The equation of state of the t–J model on the square tube

Spin-½ electrons move on an infinite one-dimensional lattice with sites A, B, C and D in each cell, and the operators c are projected so that no site is doubly occupied. Each cell's bonds, with the far end's cell offset in brackets, are of two types:
  α (legs): A–A(1), B–B(1), C–C(1), D–D(1), with t = 1, J = 0.4
  β (rungs): A–B, A–D, B–C, C–D, with t = 1.5, J = 0.9
Each site has four bonds.

  H = Σ_bonds [−t T_ij + J(S_i·S_j − (1/4) n_i n_j)],

with T_ij = Σ_σ (c†_iσ c_jσ + h.c.), n_i = n_i↑ + n_i↓ and S_i the spin at i. Let e(n) be the ground-state energy per site at n electrons per site. What do bounds on it prove about the chemical potential, the charge gap at n = 3/4 and phase separation?

Bounds are rounded outwards (lower ones down, upper ones up), the lines' intercepts down and trial values Φ up; a tiny safety margin can shift even round values. Percentages come from the printed numbers.

Lower bounds come from Anderson's argument. In a symmetry-averaged state equivalent terms have equal means, so one cell of H − μ Σ n_i has the same mean as any cluster operator h with the same total coefficient for each type of term. That mean is at least the lowest level of h over all particle numbers. All sites are equivalent. The coefficients are optimized on the sites A0 A1 B1 D1 A2, and then on A0 B0 C0 D0 A1 B1 C1 D1 A2 B2, there with T_ij and S_i·S_j allowed on further pairs, in 6 s a point. Sites are named by position, so B1 is site B of cell 1. Upper bounds are from matrix-product states of bond dimension up to 56. The gap between the two is given relative to the energy that the upper bound gains over uncorrelated sites, filled at random.

At n = 3/4, with sites numbered from 1 as listed, the coefficients on five sites, at μ = 1.45, round to
  h = −4(T_12 + T_25)/2 − 6(T_23 + T_24)/2 + 1.6(S_1·S_2 + S_2·S_5)/2 + 3.6(S_2·S_3 + S_2·S_4)/2 − 0.4(n_1 n_2 + n_2 n_5)/2 − 0.9(n_2 n_3 + n_2 n_4)/2 − 0.1(n_1 + n_5)/2 − 4.33 n_2 − 1.37(n_3 + n_4)/2.
With 0, 1, 2, … electrons the lowest levels are about 0.00, −7.86, −10.305, −10.305, −10.303, −9.17. The proved minimum gives e ≥ [−10.3048 + 1.45 × 3]/4 ≥ −1.489.

The table's other lower bounds, including all those on 10 sites, come from separate certificates that are not shown. Unless stated otherwise, what follows uses the better lower bound in each row. Each certificate holds at every density, as a line of slope μ below e(n).
n | lower bound, 5 sites | lower bound, 10 sites | upper bound | uncorrelated sites | gap | the better bound's line
1/8 | −0.626 | −0.608 | −0.575 | −0.005 | 5.8% | −0.072 − 4.288n
1/4 | −1.171 | −1.043 | −0.967 | −0.020 | 8.0% | −0.521 − 2.089n
3/8 | −1.560 | −1.230 | −1.156 | −0.046 | 6.7% | −0.798 − 1.152n
1/2 | −1.676 | −1.349 | −1.252 | −0.081 | 8.3% | −1.075 − 0.549n
5/8 | −1.625 | −1.353 | −1.243 | −0.127 | 9.9% | −1.573 + 0.351n
3/4 | −1.489 | −1.250 | −1.170 | −0.183 | 8.1% | −2.157 + 1.209n
7/8 | −1.197 | −1.050 | −1.013 | −0.249 | 4.8% | −2.638 + 1.814n
Exactly, e(0) = 0.

Since e is convex, its slopes on either side of n lie between those of any chords to a lower and a higher density. The best chords give:
  n = 1/8: μ ≥ (−0.608 − 0)/0.125 ≥ −4.87 and μ ≤ (−0.967 + 0.608)/0.125 ≤ −2.87
  n = 1/4: μ ≥ (−1.043 + 0.575)/0.125 ≥ −3.75 and μ ≤ (−1.156 + 1.043)/0.125 ≤ −0.90
  n = 3/8: μ ≥ (−1.230 + 0.967)/0.125 ≥ −2.11 and μ ≤ (−1.252 + 1.230)/0.125 ≤ −0.17
  n = 1/2: μ ≥ (−1.349 + 0.967)/0.25 ≥ −1.53 and μ ≤ (−1.170 + 1.349)/0.25 ≤ 0.72
  n = 5/8: μ ≥ (−1.353 + 1.156)/0.25 ≥ −0.79 and μ ≤ (−1.013 + 1.353)/0.25 ≤ 1.36
  n = 3/4: μ ≥ (−1.250 + 1.252)/0.25 ≥ 0.00 and μ ≤ (−1.013 + 1.250)/0.125 ≤ 1.90
  n = 7/8: μ ≥ (−1.050 + 1.170)/0.125 ≥ 0.96
The charge gap at n = 3/4, the jump of the slope, is at most 1.90 − 0.00 = 1.9. Chords cannot show that it is positive.

If two densities coexist, e is linear between them. That rules out these pairs, and any that enclose them:
  0 and 1/4: mixed with weights 1/2 and 1/2, they have energy at least −0.522, but e(1/8) ≤ −0.575;
  1/8 and 3/8: mixed with weights 1/2 and 1/2, they have energy at least −0.919, but e(1/4) ≤ −0.967;
  1/4 and 5/8: mixed with weights 2/3 and 1/3, they have energy at least −1.147, but e(3/8) ≤ −1.156;
  3/8 and 3/4: mixed with weights 2/3 and 1/3, they have energy at least −1.237, but e(1/2) ≤ −1.252;
  1/2 and 7/8: mixed with weights 1/3 and 2/3, they have energy at least −1.150, but e(3/4) ≤ −1.170.

At a given μ the density minimizes e − μn. A line a + sn and a trial value Φ of e − μn then require a + (s − μ)n ≤ Φ.
  At μ = −3 the state with n = 1/4 reaches −0.217, so n ≥ (−0.217 + 0.072)/(−4.288 + 3) ≥ 0.11 and n ≤ (−0.217 + 0.798)/(−1.152 + 3) ≤ 0.32.
  At μ = −2 the state with n = 1/4 reaches −0.467, so n ≥ (−0.467 + 0.072)/(−4.288 + 2) ≥ 0.17 and n ≤ (−0.467 + 0.798)/(−1.152 + 2) ≤ 0.40.
  At μ = −0.5 the state with n = 1/2 reaches −1.002, so n ≥ (−1.002 + 0.798)/(−1.152 + 0.5) ≥ 0.31 and n ≤ (−1.002 + 1.573)/(0.351 + 0.5) ≤ 0.68.
  At μ = 0.5 the state with n = 5/8 reaches −1.555, so n ≥ (−1.555 + 0.798)/(−1.152 − 0.5) ≥ 0.45 and n ≤ (−1.555 + 2.638)/(1.814 − 0.5) ≤ 0.83.